Ground state of a quantum graph with three independent loops and six Dirichlet ends

The wires are AB, AC, AD, AF, BI, CG, DE, DF, DG, EH, FI, HJ, BO, CO, EO, GO, HO, IO of length 1. On each, the Hamiltonian is −d²/dx². At an end marked O, ψ = 0. At the vertices A to J, ψ is continuous and its outgoing slopes add up to zero. Bound the lowest level λ₁.

Bounds are rounded outwards (lower ones down, upper ones up), and the tabulated energies are rounded up. Gaps come from the printed bounds.

The total length is 18, and cutting HJ would isolate a part from O, so rearrangement onto an interval with one free end gives λ₁ ≥ π²/1296 ≥ 0.00761.

The torsion function w solves −w″ = 1. Its vertex values, named after the vertices, obey Σ(own − neighbour's)/ℓ = Σℓ/2, summed over a vertex's wires, of lengths ℓ:

4A − B − C − D − F = 2
−2A + 6B − 2I = 3
−2A + 6C − 2G = 3
−A + 4D − E − F − G = 2
−2D + 6E − 2H = 3
−2A − 2D + 6F − 2I = 3
−2C − 2D + 6G = 3
−2E + 6H − 2J = 3
−2B − 2F + 6I = 3
−2H + 2J = 1

So (A, B, C, D, E, F, G, H, I, J) = (953, 678, 672, 945, 640, 993, 670, 582, 688, 713)/262.

wire | ℓ | w, with x from the first end | maximum | ∫w | ∫w²
AB | 1 | 953/262 − 72x/131 − x²/2 | 3.637 at A | 3.196 | 10.31
AC | 1 | 953/262 − 75x/131 − x²/2 | 3.637 at A | 3.184 | 10.24
AD | 1 | 953/262 + 123x/262 − x²/2 | 3.748 at x = 123/262 | 3.705 | 13.73
AF | 1 | 953/262 + 171x/262 − x²/2 | 3.850 at x = 171/262 | 3.797 | 14.42
BI | 1 | 339/131 + 141x/262 − x²/2 | 2.733 at x = 141/262 | 2.690 | 7.24
CG | 1 | 336/131 + 129x/262 − x²/2 | 2.686 at x = 129/262 | 2.644 | 6.99
DE | 1 | 945/262 − 87x/131 − x²/2 | 3.607 at D | 3.108 | 9.77
DF | 1 | 945/262 + 179x/262 − x²/2 | 3.840 at x = 179/262 | 3.782 | 14.31
DG | 1 | 945/262 − 72x/131 − x²/2 | 3.607 at D | 3.165 | 10.11
EH | 1 | 320/131 + 73x/262 − x²/2 | 2.482 at x = 73/262 | 2.415 | 5.84
FI | 1 | 993/262 − 87x/131 − x²/2 | 3.790 at F | 3.291 | 10.95
HJ | 1 | 291/131 + x − x²/2 | 2.721 at J | 2.555 | 6.55
BO | 1 | 339/131 − 547x/262 − x²/2 | 2.588 at B | 1.377 | 2.46
CO | 1 | 336/131 − 541x/262 − x²/2 | 2.565 at C | 1.366 | 2.41
EO | 1 | 320/131 − 509x/262 − x²/2 | 2.443 at E | 1.305 | 2.20
GO | 1 | 335/131 − 539x/262 − x²/2 | 2.557 at G | 1.362 | 2.40
HO | 1 | 291/131 − 451x/262 − x²/2 | 2.221 at H | 1.194 | 1.84
IO | 1 | 344/131 − 557x/262 − x²/2 | 2.626 at I | 1.396 | 2.53

For a positive function, the least value of −w″/w is a lower bound (Barta), so λ₁ ≥ 1/max w ≥ 0.2597. As a trial state, w gives λ₁ ≤ ∫w/∫w² ≈ 45.53/134.3, at most 0.3391.

Grounding one more vertex (ψ = 0 there) gives a lowest level of at most λ₂. The new torsion function peaks at 2.324 for A, 2.904 for B, 2.960 for C, 2 for D, 3.234 for E, 2.350 for F, 2.981 for G, 3.632 for H, 2.866 for I and 3.748 for J. With D grounded it has A = 50/31, B = 48/31, C = 42/31, E = 1, F = 48/31, G = 59/62, H = 3/2, I = 95/62, J = 2 and peaks at J, so Barta gives λ₂ ≥ 0.500.

With more digits, the energy of w is 45.534/134.30 ≈ 0.33905, and its variance is 18/134.30 − 0.33905² ≈ 0.01907. Temple's bound is 0.33905 − 0.01907/(0.5 − 0.33905), so λ₁ ≥ 0.2205, no better than Barta's 0.2597. Each further step solves −v″ = w and replaces w by v. The table gives its energy and variance, and Temple's bound both with λ₂ ≥ 0.5 and with λ₂ ≥ 0.707, which an exact count of levels proves.

step | upper | variance | lower, with 0.5 | with 0.707 | smaller gap/upper | time so far
1 | 0.3391 | 0.01907 | 0.2205 | 0.2872 | 15% | <1 ms
2 | 0.33331 | 0.00038 | 0.3310 | 0.3322 | 0.33% | 3 ms
3 | 0.332704 | 6.0×10⁻⁵ | 0.33234 | 0.33254 | 0.049% | 6 ms
4 | 0.332582 | 1.28×10⁻⁵ | 0.332505 | 0.332547 | 0.011% | 8 ms